Effective mass along ∇x from the ground state's density, in a square lattice with plane group p4gm

In the infinite continuum, H = −∇² + (∇²√ρ)/√ρ has ground state √ρ, where

ρ = 1 − 0.3 C₁ + 0.5 C₂
C₁ = cos 2x + cos 2y
C₂ = sin 4x sin y − sin x sin 4y

For small k along ∇x the lowest band is φ|k|². Bound φ = m/m*, which is also a mean-field condensate's superfluid fraction at this density.

Bounds are rounded outwards (lower ones down, upper ones up). Percentages come from the printed numbers.

For periodic u, the state √ρ exp(iκ(x + u)) has energy κ²J, where J = ⟨ρ|∇(x + u)|²⟩ is a mean over the cell. The best u is exact to order κ², so φ = min J. Subdividing the cell proves 0.19 ≤ ρ ≤ 2.4, so φ ≥ 0.19. By Cauchy–Schwarz, any conserved current also gives a lower bound. A uniform one gives φ ≥ 1/⟨1/ρ⟩ ≥ 0.78, and straight streamlines (Leggett) the mean of each line's harmonic mean, φ ≥ 0.82. At fixed x, ρ averages to 1 − 0.3 cos 2x, so the best u(x) gives the harmonic mean of that, φ ≤ 0.96.

Any u has a residual r = ∇·ρ∇(x + u), and correcting it would lower J by exactly ⟨r (−∇·ρ∇)⁻¹ r⟩. Replacing ρ there by its extremes puts the minimum between J − R/0.19 and J − R/2.4, where R = ⟨r (−∇²)⁻¹ r⟩. These 18 waves are needed, with −∇²f = tf:

wave | t | mean square
f₁ = sin 2x | 4 | 1/2
f₂ = cos 4x sin y | 17 | 1/4
f₃ = cos x sin 4y | 17 | 1/4
f₄ = cos 2x sin y | 5 | 1/4
f₅ = cos x sin 2y | 5 | 1/4
f₆ = sin 2x cos 2y | 8 | 1/4
f₇ = sin 4x | 16 | 1/2
f₈ = sin 3x cos 3y | 18 | 1/4
f₉ = cos 4x sin 3y | 25 | 1/4
f₁₀ = cos 3x sin 4y | 25 | 1/4
f₁₁ = sin 5x cos 3y | 34 | 1/4
f₁₂ = sin 3x cos 5y | 34 | 1/4
f₁₃ = cos 6x sin y | 37 | 1/4
f₁₄ = cos x sin 6y | 37 | 1/4
f₁₅ = sin 5x cos 5y | 50 | 1/4
f₁₆ = sin 8x | 64 | 1/2
f₁₇ = sin 8x cos 2y | 68 | 1/4
f₁₈ = sin 2x cos 8y | 68 | 1/4

∇x·∇C₁ = −2 f₁ and ∇x·∇C₂ = 4 f₂ − f₃. So u = 0 has r = 0.6 f₁ + 2 f₂ − 0.5 f₃ and R = 0.6²×(1/2)/4 + 2²×(1/4)/17 + 0.5²×(1/4)/17 ≈ 0.1075, giving 0.43 ≤ φ ≤ 0.96, which gains nothing from below. Next vary u in f₁, f₂ and f₃.

−∇·(C₁∇f₁) = 4 f₆ + 4 f₇
−∇·(C₂∇f₁) = −f₃ − 2 f₄ + 3 f₁₀ − 6 f₁₃
−∇·(C₁∇f₂) = −(15/2) f₂ + (9/2) f₄ + (19/2) f₉ + (25/2) f₁₃
−∇·(C₂∇f₂) = (9/4) f₈ − (17/4) f₁₁ − (17/4) f₁₂ + (25/4) f₁₅ + 8 f₁₆ − (17/2) f₁₇
−∇·(C₁∇f₃) = (15/2) f₃ + (9/2) f₅ + (19/2) f₁₀ + (25/2) f₁₄
−∇·(C₂∇f₃) = −(1/2) f₁ + (9/4) f₈ + (17/4) f₁₁ − (17/4) f₁₂ − (25/4) f₁₅ + (17/2) f₁₈

With coefficients c₁, c₂ and c₃, J = 1 − 0.6 c₁ − c₂ + 0.25 c₃ + 2 c₁² − 0.25 c₁c₃ + 4.8125 c₂² + 3.6875 c₃². Near its minimum, u = 0.15 f₁ + 0.1 f₂ − 0.03 f₃ has J ≈ 0.9001 and
r = −0.0075 f₁ + 0.075 f₂ + 0.0175 f₃ + 0.285 f₄ − 0.0405 f₅ + 0.18 f₆ + 0.18 f₇ − 0.07875 f₈ + 0.285 f₉ − 0.3105 f₁₀ + 0.27625 f₁₁ + 0.14875 f₁₂ + 0.825 f₁₃ − 0.1125 f₁₄ − 0.40625 f₁₅ − 0.4 f₁₆ + 0.425 f₁₇ + 0.1275 f₁₈.
Then R ≈ 0.0163 (its largest parts being 28% from f₁₃, 25% from f₄ and 7.7% from f₁₆), so 0.814 ≤ φ ≤ 0.894. The best u has the symmetry of ∇x·∇ρ, and all such waves up to a cutoff give:

symmetrized waves in u | J ≤ | φ ≥ | φ ≤ | width/(1 − φ) | time
14 with t ≤ 17 | 0.894 | 0.835 | 0.890 | 46% | 8 ms
32 with t ≤ 40 | 0.887 | 0.864 | 0.885 | 18% | 1 ms
71 with t ≤ 89 | 0.8821 | 0.8778 | 0.8818 | 3.4% | 27 ms
158 with t ≤ 200 | 0.88117 | 0.88101 | 0.88116 | 0.13% | 33 ms
351 with t ≤ 445 | 0.8811307 | 0.8811269 | 0.8811304 | 0.0029% | 91 ms

So 1.1349057 ≤ m*/m ≤ 1.1349104. Second order in ρ − 1 gives 1 − 0.1075, which is provably too high, by about 9.6% of 1 − φ.

Changing the modulation gives:

ρ | second order | certified φ
1 − 0.15 C₁ + 0.25 C₂ | 0.973 | [0.973, 0.974]
1 + 0.15 C₁ − 0.25 C₂ | 0.973 | [0.970, 0.971]
1 + 0.5 C₂ | 0.938 | [0.930, 0.931]
1 − 0.3 C₁ | 0.955 | [0.952, 0.953]